First hole band in a continuum model of alternately twisted trilayer MoSe₂ at 1.5°

Take a moiré period of 12.6 nm and a mass of 0.6 mₑ, rounded so that a wave p = (h, j), in reciprocal vectors 60° apart, costs 21|p|² = 21(h² + hj + j²) meV. Summing over g = (1, 0), (−1, 1), (0, −1), and with illustrative couplings, one valley's holes see −10 Σ cos(g·r + 128°) in layer 1, −20 Σ cos(g·r − 128°) in layer 2 and −10 Σ cos(g·r + 128°) in layer 3. Tunnelling out of layer 2 multiplies by −24 Σ exp(iq·r), over q = (−1/3, −1/3), (2/3, −1/3), (−1/3, 2/3). Bloch vector k has p = k + G + K in layers 1 and 3 and k + G − K in layer 2, with K = (1/3, 1/3). G is any reciprocal vector. With bands E₁(k) ≤ E₂(k) ≤ …, bound the first one's width W and the gap Δ = min E₂ − max E₁, and test whether the band is topological.

Bounds not marked as approximate are rounded outwards (lower ones down, upper ones up), scaled squared distances up and margins down. Percentages and bounds on W and Δ come from the printed numbers.

The potential is at least −59.5 and the tunnelling at most 101.9 in norm, so H ≥ 21|p|² − 161.4. Using that on the waves beyond a cutoff, in the Schur complement, gives a lower matrix to set against Ritz's. At Γ and ±K, combine each wave with its turns by 120°, which takes (1, 0) to (−1, 1), and by 240°, weighted by 1, ωᵐ and ω²ᵐ, with ω = exp(2πi/3). H conserves this rotation index m, and the waves with |p|² ≤ 1/3 give these small matrices:

k | m | layer: diagonal entry | size of coupling | lowest level ≤ | with more waves
Γ | 0 | 1: 7 − 10 cos 128° ≈ 13.16; 2: 7 − 20 cos 128° ≈ 19.31; 3: 7 − 10 cos 128° ≈ 13.16 | 48, 48 | −51.71 | [−59.54, −59.53]
Γ | 1 | 1: 7 − 10 cos 248° ≈ 10.75; 2: 7 − 20 cos 248° ≈ 14.49; 3: 7 − 10 cos 248° ≈ 10.75 | 24, 24 | −21.37 | [−46.16, −46.15]
Γ | 2 | 1: 7 − 10 cos 8° ≈ −2.90; 2: 7 − 20 cos 8° ≈ −12.81; 3: 7 − 10 cos 8° ≈ −2.90 | 24, 24 | −42.15 | [−49.54, −49.53]
K | 0 | 1: 7 − 10 cos 128° ≈ 13.16; 2: 0; 3: 7 − 10 cos 128° ≈ 13.16 | 24√3, 24√3 | −52.57 | [−60.77, −60.76]
K | 1 | 1: 7 − 10 cos 8° ≈ −2.90; 3: 7 − 10 cos 8° ≈ −2.90 | 0 | −2.90 | [−43.46, −43.45]
K | 2 | 1: 7 − 10 cos 248° ≈ 10.75; 3: 7 − 10 cos 248° ≈ 10.75 | 0 | 10.75 | [−44.32, −44.31]
−K | 0 | 1: 0; 2: 7 − 20 cos 128° ≈ 19.313; 3: 0 | 24√3, 24√3 | −49.91 | [−60.37, −60.36]
−K | 1 | 2: 7 − 20 cos 8° ≈ −12.805 | – | −12.80 | [−47.76, −47.75]
−K | 2 | 2: 7 − 20 cos 248° ≈ 14.492 | – | 14.50 | [−43.52, −43.51]

In the whole zone |k| ≤ 1/√3, and one lower matrix serves for all levels below −43 if the omitted waves lie higher:

waves | omitted waves at least | upper − lower for E₁ and E₂ at the corners
36 | 21(√(13/3) − 1/√3)² − 161.4 ≈ −114 | no bound
63 | 21(√(19/3) − 1/√3)² − 161.4 ≈ −82 | no bound
108 | 21(√(31/3) − 1/√3)² − 161.4 ≈ −15 | up to about 0.0036
162 | 21(√(49/3) − 1/√3)² − 161.4 ≈ 91 | up to about 1.9×10⁻⁵

The rotations and a mirror with complex conjugation leave 1/6 of the zone, a triangle with corners Γ = (0, 0), K′ = (2/3, −1/3) and K = (1/3, 1/3) (K′ is equivalent to −K). Cut it into cells, and let μ ≤ E₁ be the lower matrix's least eigenvalue. For any point c, μ − 21|k − c|² is concave in k, so its least value at the corners bounds the whole cell. With rounded entries, four triangles give E₁ ≥ −61.79:

corners | μ there | c | 21 × squared distance to c | least difference
Γ, (1/3, −1/6), (1/6, 1/6) | −59.54, −60.08, −60.24 | (0.22, 0.02) | 1.12, 0.56, 0.35 | −60.66
(1/6, 1/6), (1/3, −1/6), K | −60.24, −60.08, −60.77 | (0.33, 0.12) | 0.45, 1.71, 0.98 | −61.79
(1/3, −1/6), (1/2, 0), K | −60.08, −60.48, −60.77 | (0.33, 0.12) | 1.71, 0.49, 0.98 | −61.79
(1/3, −1/6), K′, (1/2, 0) | −60.08, −60.37, −60.48 | (0.53, −0.16) | 0.85, 0.53, 0.46 | −60.94

From above, freeze each cell's lowest state at its centre. Its energy is convex in k, so the corners prove E₁ ≤ −58.47:

corners | frozen state's energy there
Γ, (1/3, −1/6), (1/6, 1/6) | −58.75, −59.39, −59.49
(1/6, 1/6), (1/3, −1/6), K | −60.05, −58.47, −59.69
(1/3, −1/6), (1/2, 0), K | −58.64, −60.32, −59.53
(1/3, −1/6), K′, (1/2, 0) | −59.60, −59.81, −59.83

E₂ is bounded from below like E₁, after adding to the lower matrix a large multiple of the projector on the centre's lowest state, which has rank one. Conversely, E₁ ≤ −60.76057 at K, E₁ ≥ −59.53388 at Γ and E₂ ≤ −49.53333 at Γ, so Δ ≤ 10.00055 and W ≥ 1.22669. The slack is the distance to that, as a share of it. Now bisect the worst cell repeatedly, each half keeping its parent's bound if that is better. Here the corner values and distances aren't rounded.

triangles, at most | min E₁ ≥ | max E₁ ≤ | min E₂ ≥ | W ≤ | slack | time
4 | −61.76 | −58.47 | −49.81 | 3.29 | 168% | 0.6 s
16 | −60.776 | −59.478 | −49.534 | 1.298 | 5.8% | 2.6 s
64 | −60.76058 | −59.53387 | −49.53346 | 1.22671 | 0.0016% | 6.8 s

So 1.22669 ≤ W ≤ 1.22671 and 10.00041 ≤ Δ ≤ 10.00055 meV. The band is isolated, with Δ/W ≥ 8.1, and has m = 0, 0 and 0 at Γ, K and −K. Up to sign, their sum is the Chern number modulo 3, so that is a multiple of 3, perhaps zero.

As the bias (half of which is added to layer 1, and half taken from the last layer) varies from its 0 meV, these are the lowest state's m and the least margin by which it lies below the next:

bias | Γ | K | −K
0 | 0, by 9.9 | 0, by 16 | 0, by 12
5 | 0, by 10 | 0, by 16 | 0, by 12
15 | 0, by 10 | 0, by 16 | 0, by 12
40 | 0, by 9.8 | 0, by 15 | 0, by 13
80 | 0, by 7.8 | 0, by 10 | 0, by 15